A wire network of seven cells at flux 1/3 per square

1 1 · · · ·
2 3 3 4 4 5
2 6 4 4 7 ·

Equal digits mark the unit squares of one cell, and thin wires follow the cells' outlines. With f = 1/3 flux quanta per square, bound the lowest eigenvalue λ of (−i d/ds − a)², where a is the vector potential along a wire and junctions are Kirchhoff. In a superconductor, λ sets the Little–Parks shift of Tc.

Bounds are rounded outwards (lower ones down, upper ones up). Percentages come from the printed bounds.

From the picture's lower left corner, the junctions are at A(0, 2), B(1, 2), C(2, 2), D(3, 2), E(5, 2), F(1, 1), G(2, 1), H(5, 1), I(1, 0), J(2, 0), K(4, 0). A ring of length P whose flux is δ from an integer costs at least (2πδ/P)². Share out each wire's kinetic energy among rings:

cells enclosed | wires | P | flux | level | share | share×level ≥
1 | AB AC BC | 6 | 2/3 | π²/81 | 1/4 | 0.0304
2 | AB AI BF FI | 6 | 2/3 | π²/81 | 1/4 | 0.0304
3 | BC BF CD DG FG | 6 | 2/3 | π²/81 | 1/4 | 0.0304
5 | EH EH′ | 4 | 1/3 | π²/36 | 1/4 | 0.0685
6 | FG FI GJ IJ | 4 | 1/3 | π²/36 | 1/4 | 0.0685
7 | HK HK′ | 4 | 1/3 | π²/36 | 1/4 | 0.0685
1, 2 | AC AI BC BF FI | 10 | 4/3 | π²/225 | 1/4 | 0.0109
4, 5 | DE DG EH′ GJ HK′ JK | 12 | 5/3 | π²/324 | 1/4 | 0.0076
4, 7 | DE DG EH GJ HK JK | 10 | 5/3 | π²/225 | 1/2 | 0.0219
3, 4, 6, 7 | BC BF CD DE EH FI HK IJ JK | 12 | 8/3 | π²/324 | 1/4 | 0.0076

No wire's shares may exceed 1 in all, and each wire collects share×level from every ring through it. The phase θ is for later.

wire | cells beside it | ℓ | θ = 2πf∫x dy | share used | cost per probability
AB | 1, 2 | 1 | 0 | 1/2 | 0.0304 + 0.0304 = 0.0608
AC | 1 | 4 | −4π/3 | 1/2 | 0.0304 + 0.0109 = 0.0413
AI | 2 | 3 | 0 | 1/2 | 0.0304 + 0.0109 = 0.0413
BC | 1, 3 | 1 | 0 | 1 | 0.0304 + 0.0304 + 0.0109 + 0.0076 = 0.0793
BF | 2, 3 | 1 | −2π/3 | 1 | 0.0304 + 0.0304 + 0.0109 + 0.0076 = 0.0793
CD | 3 | 1 | 0 | 1/2 | 0.0304 + 0.0076 = 0.0380
DE | 4 | 2 | 0 | 1 | 0.0076 + 0.0219 + 0.0076 = 0.0371
DG | 3, 4 | 2 | −2π | 1 | 0.0304 + 0.0076 + 0.0219 = 0.0599
EH | 4, 5 | 1 | −10π/3 | 1 | 0.0685 + 0.0219 + 0.0076 = 0.0980
EH′ | 5 | 3 | −4π | 1/2 | 0.0685 + 0.0076 = 0.0761
FG | 3, 6 | 1 | 0 | 1/2 | 0.0304 + 0.0685 = 0.0989
FI | 2, 6 | 1 | −2π/3 | 1 | 0.0304 + 0.0685 + 0.0109 + 0.0076 = 0.1174
GJ | 4, 6 | 1 | −4π/3 | 1 | 0.0685 + 0.0076 + 0.0219 = 0.0980
HK | 7 | 2 | −10π/3 | 1 | 0.0685 + 0.0219 + 0.0076 = 0.0980
HK′ | 4, 7 | 2 | −8π/3 | 1/2 | 0.0685 + 0.0076 = 0.0761
IJ | 6 | 1 | 0 | 1/2 | 0.0685 + 0.0076 = 0.0761
JK | 4 | 2 | 0 | 1 | 0.0076 + 0.0219 + 0.0076 = 0.0371

The cheapest wire bounds the whole, so λ ≥ 0.0371, set by DE and JK. From above, London's trial state has constant modulus. If its phase winds (1, 1, 1, 1, 0, 0, 0) times around the cells, its loop currents 2πj obey Kirchhoff's equations, with lengths as resistances and winding − flux as the source:

6j₁ − j₂ − j₃ = 1 − 2/3
−j₁ + 6j₂ − j₃ − j₆ = 1 − 2/3
−j₁ − j₂ + 6j₃ − 2j₄ − j₆ = 1 − 2/3
−2j₃ + 10j₄ − j₅ − j₆ − 2j₇ = 1 − 4/3
−j₄ + 4j₅ = −1/3
−j₂ − j₃ − j₄ + 4j₆ = −1/3
−2j₄ + 4j₇ = −1/3

Thus j ≈ (0.07352, 0.06316, 0.04466, −0.06475, −0.09952, −0.07257, −0.11571), and Σj×(right side) ≈ 0.17796. Times 4π², over the total length 29, this gives λ ≤ 0.2423. The windings (1, 1, 1, 2, 0, 0, 0) give the next-lowest value, 0.2484.

Solving on each wire gives an exact count. The levels below k² number Σ⌊kℓ/π⌋ plus the negative pivots of the Hermitian matrix with diagonal Σ cot kℓ and off-diagonals −Σexp(iθ)/sin kℓ.

Here every kℓ is below π, so only the pivots count.

k | pivots, A to K | count
0.4435 | 2.14, 3.78, 2.44, 1.51, 2.06, 2.81, 2.74, 1.26, 1.81, 0.945, 2.9×10⁻⁵ | 0
0.4436 | 2.14, 3.78, 2.44, 1.51, 2.06, 2.80, 2.73, 1.25, 1.80, 0.937, −0.025 | 1

The count gives 0.196692 ≤ λ ≤ 0.196781. The rings reach 19% of that upper bound, and London's exceeds it by 23%.

The three methods at this and other fields:

flux f | rings' bound, best shares | λ | London's bound | windings
1/16 | 0.0277 | 0.0537 to 0.0538 | 0.0552 | (0, 0, 0, 0, 0, 0, 0)
1/8 | 0.0385 | 0.0787 to 0.0788 | 0.105 | (0, 0, 0, 1, 0, 0, 0)
3/16 | 0.0448 | 0.103 to 0.104 | 0.167 | (0, 1, 0, 1, 0, 0, 0)
1/4 | 0.0674 | 0.152 to 0.153 | 0.203 | (0, 1, 1, 1, 0, 0, 0)
1/3 | 0.0392 | 0.196692 to 0.196781 | 0.243 | (1, 1, 1, 1, 0, 0, 0)
3/8 | 0.0671 | 0.142 to 0.143 | 0.195 | (1, 1, 1, 2, 0, 0, 0)
1/2 | 0.0447 | 0.0825 to 0.0826 | 0.267 | (1, 1, 1, 2, 0, 0, 1)